Ground-state energy of a 5:1 mixture of point ions with Z = 1 and 2 in 3 dimensions

Classical point ions of the species P and Q, with charges Z = 1 and 2, fill space in the proportions 5:1. The pair energy is Z_i Z_j/r. A rigid background of charge density −1 neutralizes them, so a formula unit takes the volume 7. Bound E₀, the infimum of the energy per formula unit P₅Q over all periodic arrangements, with any cell.

Bounds are rounded outwards (lower ones down, upper ones up). Gaps and other differences come from the printed bounds.

Spread each charge over a ball of radius a. That can only lower the repulsions, and the smeared system's field energy is nonnegative. Undoing the self-energy and the change in the background's attraction leaves −3Z²/(5a) − 2πZa²/5 per particle (Onsager, Lieb and Narnhofer). With one radius for all, the best volume is ΣZ²/ΣZ = 9/7, so a = 0.6746 and E₀ ≥ −12.008 (bounds use the unrounded a). It's better to let each cover just the background that it neutralizes, which gives −0.9Z²/a:
species | a | bound per particle | number
P | 0.62035 | −1.45080 | 5
Q | 0.78159 | −4.60598 | 1
The sum is E₀ ≥ −11.8600.

Neutral crystals can coexist as thick slabs, and their energies add. The table gives Ewald energies per particle. It has the pure crystals and the best compounds tried (overall or for this composition), whose free parameters are tuned within a range.
formula | structure type | if unmixed | change | value, at most
P | bcc | – | – | −1.4442307
Q | bcc | – | – | −4.5851468
PQ | CsCl | −3.0146888 | −0.00043 | −3.0151215
PQ₂ | MoSi₂ (c/a = 3.38) | −3.5381748 | −0.00038 | −3.5385511
P₂Q | MgCu₂ | −2.4912027 | −0.0052 | −2.4964295
P₂Q | MoSi₂ (c/a = 2.98) | −2.4912027 | 0.0017 | −2.4895489
P₅Q | CaCu₅ (c/a = 0.77) | −1.9677167 | 0.013 | −1.9547251
The lowest combination with the right composition is 3 P + P₂Q, with E ≤ −11.8219. Here P₂Q is Fd-3m (origin choice 1) with a = 3.175, Q at (0, 0, 0), P at (5/8, 5/8, 5/8). This state is 0.0381 above the better smearing bound. Overlaps account (from unrounded values) for 19.8% (P–P), 2.0% (P–Q) and 8.8% (Q–Q), and field energy for the rest.

More generally, replace each pair energy by a smooth h_ij(r) that is no larger. If the matrix of Fourier transforms ĥ_ij(k) is positive semidefinite, the sum of h over all pairs and self-pairs is a sum of squares over k, so keeping k = 0 alone gives E₀ ≥ [Σ n_i n_j ∫(h_ij − v_ij)/7 − Σ n_i h_ii(0)]/2, where n = 5, 1 and v_ij is the true pair energy. A semidefinite program takes h_ij as a Gaussian-smoothed pair energy plus a polynomial in r² times a Gaussian, and interval arithmetic verifies it. Its dual is the relaxed optimum, a set of neighbour shells (uncertified, and counted only above 0.02 neighbours) that no crystal need have. The uniform balls aren't among these functions, which is why a low degree can do worse. The table has the nearest shell of each kind of pair. Gaps are relative to the size of the upper bound.
method | P around P | Q around P | Q around Q | lower bound | gap | seconds (per Gaussian width)
one radius | – | – | – | −12.008 | 1.6% | –
own radii | – | – | – | −11.8600 | 0.32% | –
degree 3 | 12.4 at 1.16 | 3.96 at 1.40 | – | −11.9015 | 0.67% | 0.2
degree 7 | 11.2 at 1.14 | 1.89 at 1.30 | 6.76 at 1.45 | −11.8442 | 0.19% | 0.2
degree 15 | 9.09 at 1.14 | 3.4 at 1.30 | 0.62 at 1.45 | −11.8396 | 0.15% | 0.4
degree 25 | 9.12 at 1.14 | 3.37 at 1.30 | 0.7 at 1.45 | −11.8395 | 0.15% | 1.0
So −11.8395 ≤ E₀ ≤ −11.8219. For comparison, P has 8 P around P at 1.09; P₂Q has 6 P around P at 1.12, 6 Q around P at 1.32 and 4 Q around Q at 1.37.

Do the species mix? For one species with Z = 1 at density 1, the same method proves an energy ε of at least −1.448107 per particle. By scaling, a fully separated state, whatever its crystals, has E ≥ Σ n Z^(5/3) ε ≥ −11.8380, and the pure crystals above give E ≤ −11.8063. No trial state here is below −11.8380, so the bounds only show that mixing saves at most 0.0332 per formula unit.